Casimir bounds for Cr₇ as a pair of butterflies sharing a body site

All 7 sites are Cr³⁺ (s = 3/2). H = Σ J Sᵢ·Sⱼ over 10 bonds (model values, cm⁻¹):
J = 16 on 1–2, 2–3
J = 12 on 1–4, 1–5, 2–4, 2–5, 2–6, 2–7, 3–6, 3–7
Bound E₀, the lowest of its 16,384 energies, by splitting H into solvable pieces.

Bounds are rounded outwards (lower ones down, upper ones up). Gaps, the slack and its shares come from the printed numbers.

If H is a sum of pieces, E₀ is at least the sum of their lowest eigenvalues. S(A) sums the spins on the sites A, so S(A)² = Σ s(s+1) + 2Σ Sᵢ·Sⱼ. Two such spins of sizes a and b, coupled to c (written a ⊗ b → c), have S(A)·S(B) = [c(c+1) − a(a+1) − b(b+1)]/2. Images are under the 8 symmetries generated by (6 7), (4 5) and (1 3)(4 6)(5 7).

Minimizing each bond, E₀ ≥ −2×16×(3/2)×(3/2 + 1) − 8×12×(3/2)×(3/2 + 1) = −480. That would need S₂·S(1,3…7) = −6×3.75 = −22.5, below its minimum −15.

A star is a site with some of its neighbours. A linear program shares the couplings among stars:
  12 S₂·S(1,3…7) ≥ −12×(3/2)×(9 + 1) = −180
  4 S₁·S(2,4,5) ≥ −4×(3/2)×(9/2 + 1) = −33; likewise S₃·S(2,6,7)
  8 S₁·S(4,5) ≥ −8×(3/2)×(3 + 1) = −48; likewise S₃·S(6,7)
Pairs in several pieces get their full J: 12 + 4 = 16 on 1–2; 8 + 4 = 12 on 1–4 (and pairs equivalent by symmetry). So E₀ ≥ −180 − 2×33 − 2×48 = −342. No weights do better: ⟨Sᵢ·Sⱼ⟩ = −2.25 on 1–2, 2–3; −3 on 1–4, 1–5, 3–6, 3–7; −2.625 on 2–4, 2–5, 2–6, 2–7 obeys all such inequalities at this energy. But it makes S(1,2,4)² = 11.25 + 2×(−2.25 − 3 − 2.625) = −4.5, below its minimum 0.75.

Adding triangles:
  4 S₂·S(4,5,6,7) ≥ −4×(3/2)×(6 + 1) = −42
  4 S₁·S(4,5) ≥ −4×(3/2)×(3 + 1) = −24; likewise S₃·S(6,7)
  4 S(1,2,4)² ≥ 4×(1/2)×(3/2) = 3; likewise S(1,2,5)², S(2,3,6)² and S(2,3,7)²
Pairs in several pieces get their full J: 2×8 = 16 on 1–2; 8 + 4 = 12 on 1–4, 2–4 (and pairs equivalent by symmetry). Subtract the squares' s(s+1) terms, 48×3.75 = 180. So E₀ ≥ −42 − 2×24 + 4×3 − 180 = −258. Bicliques such as S(1,2)·S(4,5) gain nothing.

S(A)², S(B)² and S(A)·S(B) commute, so mixed pieces are solvable too, bonded or not:
  (179/20) S₂·S(1,3…7) + (27/20) S(1,3…7)² is least at 3/2 ⊗ 4 → 5/2: (179/20)×(−15/2) + (27/20)×20 = −321/8
  −(27/10) S(1,4,5)·S(3,6,7) + (9/8) S(1,4,5)² + (9/8) S(3,6,7)² is least at 9/2 ⊗ 9/2 → 9: −(27/10)×(81/4) + (9/8)×(99/4) + (9/8)×(99/4) = 81/80
  (141/20) S₁·S(2,4,5) + (61/40) S(2,4,5)² is least at 3/2 ⊗ 5/2 → 1: (141/20)×(−21/4) + (61/40)×(35/4) = −3787/160 [2 images]
  −8 S₄·S₅ ≥ −8×(3/2)×(3/2) = −18; likewise S₆·S₇
Pairs in several pieces get their full J: 179/20 + 141/20 = 16 on 1–2; 27/10 − 27/10 = 0 on 1–3, 1–6, 4–6; 141/20 + 27/10 + 9/4 = 12 on 1–4; 179/20 + 61/20 = 12 on 2–4; 61/20 + 27/10 + 9/4 − 8 = 0 on 4–5 (and pairs equivalent by symmetry). Subtract the squares' s(s+1) terms, 24×(15/4) = 90. So E₀ ≥ −321/8 + 81/80 − 2×3787/160 − 2×18 − 90 = −4249/20.

Any state's mean energy bounds E₀ from above. A collinear state with 4, 5, 6, 7 down frustrates 1–2, 2–3 and gives −8×27 + 2×36 = −144. In a coupled state Sᵢ acts as gᵢS(A) (projection theorem), with g = 1 at first. Joining A to B adds the energy K times the product S(A)·S(B), where K = Σ J gᵢgⱼ over the bonds between them:
  Align S(4,5) to 3: g = 1/2.
  Align S(6,7) to 3: g = 1/2.
  S₁ with S(4,5), 3/2 ⊗ 3 → 3/2: product (3.75 − 3.75 − 12)/2 = −6, K = 2×12×(1/2) = 12, energy −72; g scales by (3.75 − 6)/3.75 = −3/5 and 8/5.
  S₃ with S(6,7), 3/2 ⊗ 3 → 3/2: product (3.75 − 3.75 − 12)/2 = −6, K = 2×12×(1/2) = 12, energy −72; g scales by (3.75 − 6)/3.75 = −3/5 and 8/5.
  S(1,4,5) with S(3,6,7), 3/2 ⊗ 3/2 → 3: product (12 − 3.75 − 3.75)/2 = 2.25, K = 0, energy 0; g scales by 1/2 and 1/2.
  S(1,3…7) with S₂, 3 ⊗ 3/2 → 3/2: product (3.75 − 12 − 3.75)/2 = −6, K = 2×16×(−3/10) + 4×12×(2/5) = 9.6, energy −57.6.
So E₀ ≤ −2×72 − 57.6 = −201.6, with S = 3/2.

method | certified E₀ | relative gap to −203.27
10 bonds | ≥ −480.00 | 136%
+ 69 stars | ≥ −342.00 | 68%
+ 4 triangles | ≥ −258.00 | 27%
+ 2 bicliques | ≥ −258.00 | 27%
6 pieces as above | ≥ −212.45 | 4.5%
SDP, ⟨O†O⟩ ≥ 0 for O linear in the spins (7 moments, <0.1 s) | ≥ −255.01 | 25%
SDP, O quadratic (61 moments, <0.1 s) | ≥ −206.02 | 1.4%
collinear | ≤ −144.00 | 29%
coupled | ≤ −201.60 | 0.82%
diagonalization (blocks ≤ 426, 0.2 s) | −203.28 to −203.27 | 0

Uncertified ⟨Sᵢ·Sⱼ⟩, averaged over images, in the ground state (coupled state in brackets): 1.25 (1.80) on 1–2, −2.94 (−3.00) on 1–4, −2.12 (−2.40) on 2–4. The last split's slack, −203.27 + 212.45 = 9.18, divides among its pieces by how far their means in that state (from unrounded correlations) exceed their minima:
piece | mean | minimum | share with images
7.05 S₁·S(2,4,5) + 1.525 S(2,4,5)² | −21.64 | −3787/160 | 44%
8.95 S₂·S(1,3…7) + 1.35 S(1,3…7)² | −37.47 | −40.125 | 29%
−2.7 S(1,4,5)·S(3,6,7) + 1.125 S(1,4,5)² + 1.125 S(3,6,7)² | 3.48 | 1.0125 | 27%
−8 S₄·S₅ | −18 | −18 | 0%

Diagonalization finds S = 3/2 for the ground state. It puts other total spins, led by 5/2, above −200.74, so at least 2.53 cm⁻¹ higher.